Lattice gas on the stretched triangular lattice, with V₁, V₂, V₄, W₁ and W₂

The infinite stretched triangular lattice consists of the integer points (x, y) with x + y even, with metric R² = x² + 5y². Each site has an occupation n = 0 or 1, and H = Σ V nᵢnⱼ + Σ W nᵢnⱼnₖ, counting each pair once, with couplings labelled by symmetry class. W₁ acts on every image of the triangle (0,0), (2,0), (1,1) (2 per site). W₂ acts on every image of the triangle (−2,0), (0,0), (1,1) (4 per site).

class | R² | example | pairs per site
1 | 4 | (0,0) to (2,0) | 1
2 | 6 | (0,0) to (1,1) | 2
4 | 16 | (0,0) to (4,0) | 1

Bound the least energy per site E₀ at each density θ from 0 to 1, for (V₁, V₂, V₄, W₁, W₂) = (6, 1, 1, 2, 1), (6, 5, 3, 2, 2), (3, 1, 1, −1, 1), (6, −2, 1, 2, 1) and (8, 5, 2, 3, 1).

With spatial averages θ = ⟨n⟩, P = ⟨nᵢnⱼ⟩ and T = ⟨nᵢnⱼnₖ⟩, the energy per site is E = V₁P₁ + 2V₂P₂ + V₄P₄ + 2W₁T₁ + 4W₂T₂. An inequality that holds in every state of a small cluster can be averaged over all the cluster's symmetry images. That makes it a linear constraint on these moments in any configuration, periodic or not. Below, a, b, c, … are the values on a cluster's sites, in order, and brackets give the classes of their pairs. Coexisting domains of two structures attain the chord between their points (θ, E). Kanamori's method proves a chord to be E₀ by writing E minus the chord as a sum of nonnegative terms.

For (6, 1, 1, 2, 1), E = 6P₁ + 2P₂ + P₄ + 4T₁ + 4T₂. A search of periodic cells suggests these structures, with moments (θ, P₁, P₂, P₄, T₁, T₂):
I: the empty lattice; (0, 0, 0, 0, 0, 0); E = 0
II: particles only where x ≡ 0 mod 3 (3-site cell); (1/3, 0, 0, 0, 0, 0); E = 0
III: particles only where x − y ≡ 0 mod 4 (2-site cell); (1/2, 0, 1/4, 1/2, 0, 0); E = 1
IV: vacancies only where x ≡ 0 mod 3 (3-site cell); (2/3, 1/3, 1/3, 1/3, 0, 1/3); E = 13/3
V: vacancies only at (0,0), with periods (4,0), (2,2) (4-site cell); (3/4, 1/2, 1/2, 3/4, 1/4, 1/4); E = 27/4
VI: vacancies only where x ≡ 0 mod 5 (5-site cell); (4/5, 3/5, 3/5, 3/5, 2/5, 2/5); E = 43/5
VII: the full lattice; (1, 1, 1, 1, 1, 1); E = 17

Chord I–II is exact, as E = 6P₁ + 2P₂ + P₄ + 4T₁ + 4T₂ ≥ 0.
On the straight row a (−2,0), b (0,0), c (2,0) [ab, bc in class 1; ac in 4], the integer N = a+b+c has ⟨N⟩ = 3θ and ⟨N²⟩ = 3θ + 4P₁ + 2P₄, so (N−1)(N−2) ≥ 0 gives L₁ = 1 − 3θ + 2P₁ + P₄ ≥ 0.
On the triangle a (0,0), b (2,0), c (1,1) [ab in 1; ac, bc in 2; abc in T₁], L₂ = ⟨(1−a)(1−b)(1−c)⟩ = 1 − 3θ + P₁ + 2P₂ − T₁ ≥ 0.
Chord II–III is exact, as E − (6θ − 2) = L₁ + L₂ + 3P₁ + 5T₁ + 4T₂ ≥ 0.
On (0,0), (2,0), (1,1) [ac, bc in class 2; abc in T₁], L₃ = ⟨c(1−a)(1−b)⟩ = θ − 2P₂ + T₁ ≥ 0.
On the parallelogram a (0,0), b (2,0), c (−1,1), d (1,1) [ab, cd in 1; ac, ad, bd in 2; abc, bcd in T₂; abd, acd in T₁], ⟨2abcd + a(1−b)(1−c)(1−d) + d(1−a)(1−b)(1−c)⟩ = 2θ − 2P₁ − 4P₂ + 4T₁ + 2T₂, so L₄ = θ − P₁ − 2P₂ + 2T₁ + T₂ ≥ 0.
Chord III–IV is exact, as E − (20θ − 9) = L₁ + 8L₂ + 3L₃ + 4L₄ + T₁ ≥ 0.
On (0,0), (1,1) [in class 2], L₅ = ⟨(1−a)(1−b)⟩ = 1 − 2θ + P₂ ≥ 0.
On a (−2,0), b (0,0), c (2,0), d (−1,1), e (1,1), add these lines, whose means follow the arrows:
  d + e − (a + c) → 0
  −2de → −2P₁
  −(ad + bd + be + ce) → −4P₂
  ac → P₄
  abd + bce + bde → 3T₁
  ade + cde → 2T₂
Over 2⁵ states the least sum is −1, so L₆ = 1 − 2P₁ − 4P₂ + P₄ + 3T₁ + 2T₂ ≥ 0.
Chord IV–V is exact, as E − (29θ − 15) = 10L₂ + 7L₃ + 2L₄ + 4L₅ + L₆ ≥ 0.
On (−2,0), (0,0), (1,1) [ab in 1; bc in 2; abc in T₂], L₇ = ⟨b(1−a)(1−c)⟩ = θ − P₁ − P₂ + T₂ ≥ 0.
Chord V–VI is exact, as E − (37θ − 21) = 10L₂ + 11L₃ + 10L₅ + L₆ + 2L₇ ≥ 0.
On (0,0), (4,0) [in class 4], L₈ = ⟨(1−a)(1−b)⟩ = 1 − 2θ + P₄ ≥ 0.
Chord VI–VII is exact, as E − (42θ − 25) = 10L₂ + 14L₃ + 14L₅ + 4L₇ + L₈ ≥ 0.

So at chemical potential μ the ground state has θ = 1/3 for 0 < μ < 6, θ = 1/2 for 6 < μ < 20, θ = 2/3 for 20 < μ < 29, θ = 3/4 for 29 < μ < 37 and θ = 4/5 for 37 < μ < 42. A linear program at fixed θ also bounds E₀, starting from the range that the one-site moment leaves each term alone (Fréchet's inequalities). The table gives its bound at the θ of II, III, IV, V and VI as larger clusters are admitted, and the worst gap there, relative to the 9/4 by which III beats a random arrangement with the same θ, which has E = 13/4.

θ | 1/3 | 1/2 | 2/3 | 3/4 | 4/5 | gap
each term alone (Fréchet) | 0 | 0 | 3 | 13/2 | 43/5 | 59%
plus L on ≤ 3 sites | 0 | 1 | 3 | 13/2 | 43/5 | 59%
plus L on ≤ 4 sites | 0 | 1 | 13/3 | 13/2 | 43/5 | 11%
plus L on ≤ 5 sites | 0 | 1 | 13/3 | 27/4 | 43/5 | 0

For (6, 5, 3, 2, 2), E = 6P₁ + 10P₂ + 3P₄ + 4T₁ + 8T₂. The candidates are:
I: θ = 0, E = 0
II: θ = 1/3, E = 0
VIII: particles only where x ≡ 0, 2 mod 5 (5-site cell); (2/5, 1/5, 0, 0, 0, 0); E = 6/5
IX: particles only where 3x − y ≡ 0, 2 mod 8 (4-site cell); (1/2, 1/4, 1/8, 0, 0, 1/8); E = 15/4
X: vacancies only where x ≡ 0, 2 mod 5 (5-site cell); (3/5, 2/5, 1/5, 1/5, 0, 1/5); E = 33/5
IV: θ = 2/3, E = 9
V: θ = 3/4, E = 53/4
VI: θ = 4/5, E = 81/5
VII: θ = 1, E = 31

Chord I–II is exact, as E = 6P₁ + 10P₂ + 3P₄ + 4T₁ + 8T₂ ≥ 0.
On the sites of L₆, add:
  −(a + b + c) → −3θ
  ab + bc − de → P₁
  ac → P₄
  bde → T₁
  ade + cde → 2T₂
Over 2⁵ states the least sum is −1, so L₉ = 1 − 3θ + P₁ + P₄ + T₁ + 2T₂ ≥ 0.
Chord II–VIII is exact, as E − (18θ − 6) = 5L₂ + L₉ + 2P₄ + 8T₁ + 6T₂ ≥ 0.
On the sites of L₆, add:
  −(a + c) → −2θ
  −de → −P₁
  −(bd + be) → −2P₂
  ac → P₄
  2bde + abd + bce → 4T₁
  abe + ade + bcd + cde → 4T₂
Over 2⁵ states the least sum is −1, so L₁₀ = 1 − 2θ − P₁ − 2P₂ + P₄ + 4T₁ + 4T₂ ≥ 0.
Chord VIII–IX is exact, as E − ((51/2)θ − 9) = (13/2)L₂ + L₉ + (3/2)L₁₀ + (1/2)P₄ + (7/2)T₁ ≥ 0.
On the sites of L₆, add:
  −(a + c) → −2θ
  −(bd + be) → −2P₂
  ac → P₄
  abd + bce + bde → 3T₁
  abe + bcd → 2T₂
Over 2⁵ states the least sum is −1, so L₁₁ = 1 − 2θ − 2P₂ + P₄ + 3T₁ + 2T₂ ≥ 0.
Chord IX–X is exact, as E − ((57/2)θ − 21/2) = (15/2)L₂ + (1/2)L₈ + (3/2)L₁₀ + L₁₁ + (5/2)T₁ ≥ 0.
Chord X–IV is exact, as E − (36θ − 15) = 9L₂ + 2L₄ + 3L₅ + (1/2)L₆ + (5/2)L₁₁ ≥ 0.
Chord IV–V is exact, as E − (51θ − 25) = 14L₂ + 5L₃ + 2L₄ + 8L₅ + 3L₆ ≥ 0.
Chord V–VI is exact, as E − (59θ − 31) = 14L₂ + 9L₃ + 14L₅ + 3L₆ + 2L₇ ≥ 0.
Chord VI–VII is exact, as E − (74θ − 43) = 14L₂ + 18L₃ + 26L₅ + 8L₇ + 3L₈ ≥ 0.
So θ = 1/3 for 0 < μ < 18, θ = 2/5 for 18 < μ < 51/2, θ = 1/2 for 51/2 < μ < 57/2, θ = 3/5 for 57/2 < μ < 36, θ = 2/3 for 36 < μ < 51, θ = 3/4 for 51 < μ < 59 and θ = 4/5 for 59 < μ < 74. At θ = 2/3 the linear program's bound, with Fréchet's inequalities always kept, drops from 9 to 68/9 without L₂ and 26/3 without L₄. No other single L matters there.

For (3, 1, 1, −1, 1), E = 3P₁ + 2P₂ + P₄ − 2T₁ + 4T₂. The candidates are:
I: θ = 0, E = 0
II: θ = 1/3, E = 0
XI: vacancies only where x ≡ 0, 1 mod 5 (5-site cell); (3/5, 1/5, 2/5, 2/5, 1/5, 0); E = 7/5
XII: vacancies only where x − y ≡ 0 mod 3 (3-site cell); (2/3, 1/3, 1/2, 1/3, 1/3, 1/6); E = 7/3
VI: θ = 4/5, E = 22/5
VII: θ = 1, E = 8

On (0,0), (2,0), (1,1) [ab in class 1; abc in T₁], L₁₂ = ⟨ab(1−c)⟩ = P₁ − T₁ ≥ 0.
Chord I–II is exact, as E = 2L₁₂ + P₁ + 2P₂ + P₄ + 4T₂ ≥ 0.
On the parallelogram a (0,0), b (2,0), c (−1,1), d (1,1) [ad in class 2; abc, bcd in T₂; abd, acd in T₁], ⟨abc(1−d) + 2ad(1−b)(1−c) + bcd(1−a)⟩ = 2P₂ − 4T₁ + 2T₂, so L₁₃ = P₂ − 2T₁ + T₂ ≥ 0.
Chord II–XI is exact, as E − ((21/4)θ − 7/4) = L₁ + (3/4)L₂ + (1/4)L₁₂ + (1/2)L₁₃ + (7/2)T₂ ≥ 0.
Chord XI–XII is exact, as E − (14θ − 7) = 6L₂ + 3L₃ + L₆ + L₇ + L₁₃ ≥ 0.
Chord XII–VI is exact, as E − ((31/2)θ − 8) = 7L₂ + (7/2)L₃ + (1/2)L₆ + 3L₇ + (1/2)L₈ ≥ 0.
Chord VI–VII is exact, as E − (18θ − 10) = 7L₂ + 5L₃ + 2L₅ + 4L₇ + L₈ ≥ 0.
So θ = 1/3 for 0 < μ < 21/4, θ = 3/5 for 21/4 < μ < 14, θ = 2/3 for 14 < μ < 31/2 and θ = 4/5 for 31/2 < μ < 18. At θ = 3/5 the linear program's bound drops from 7/5 to 13/10 without L₂. No other single L matters there.

For (6, −2, 1, 2, 1), E = 6P₁ − 4P₂ + P₄ + 4T₁ + 4T₂. The candidates are:
I: θ = 0, E = 0
XIII: particles only where x − y ≡ 0 mod 3 (3-site cell); (1/3, 0, 1/6, 0, 0, 0); E = −2/3
III: θ = 1/2, E = −1/2
XI: θ = 3/5, E = 4/5
V: θ = 3/4, E = 15/4
VI: θ = 4/5, E = 5
VII: θ = 1, E = 11

Chord I–XIII is exact, as E + 2θ = 2L₃ + 6P₁ + P₄ + 2T₁ + 4T₂ ≥ 0.
Chord XIII–III is exact, as E − (θ − 1) = L₁ + 2L₃ + 4P₁ + 2T₁ + 4T₂ ≥ 0.
Chord III–XI is exact, as E − (13θ − 7) = (1/3)L₁ + 6L₂ + (22/3)L₃ + (2/3)L₁₀ + (4/3)T₂ ≥ 0.
Chord XI–V is exact, as E − ((59/3)θ − 11) = 10L₂ + (25/3)L₃ + (4/3)L₄ + L₆ + (2/3)L₇ ≥ 0.
Chord V–VI is exact, as E − (25θ − 15) = 10L₂ + 11L₃ + 4L₅ + L₆ + 2L₇ ≥ 0.
Chord VI–VII is exact, as E − (30θ − 19) = 10L₂ + 14L₃ + 8L₅ + 4L₇ + L₈ ≥ 0.
So θ = 1/3 for −2 < μ < 1, θ = 1/2 for 1 < μ < 13, θ = 3/5 for 13 < μ < 59/3, θ = 3/4 for 59/3 < μ < 25 and θ = 4/5 for 25 < μ < 30.

For (8, 5, 2, 3, 1), E = 8P₁ + 10P₂ + 2P₄ + 6T₁ + 4T₂. The candidates are:
I: θ = 0, E = 0
II: θ = 1/3, E = 0
III: θ = 1/2, E = 7/2
IV: θ = 2/3, E = 8
VI: θ = 4/5, E = 16
VII: θ = 1, E = 30

Chord I–II is exact, as E = 8P₁ + 10P₂ + 2P₄ + 6T₁ + 4T₂ ≥ 0.
Chord II–III is exact, as E − (21θ − 7) = L₁ + 5L₂ + L₉ + 10T₁ + 2T₂ ≥ 0.
Chord III–IV is exact, as E − (27θ − 10) = 8L₂ + L₃ + 2L₁₁ + 7T₁ ≥ 0.
Chord IV–VI is exact, as E − (60θ − 32) = 12L₂ + 12L₃ + 18L₅ + 2L₆ ≥ 0.
Chord VI–VII is exact, as E − (70θ − 40) = 12L₂ + 18L₃ + 26L₅ + 4L₇ + 2L₈ ≥ 0.
So θ = 1/3 for 0 < μ < 21, θ = 1/2 for 21 < μ < 27, θ = 2/3 for 27 < μ < 60 and θ = 4/5 for 60 < μ < 70.

The searches whose results were kept took 0.2 s, with candidate clusters and inequalities already listed.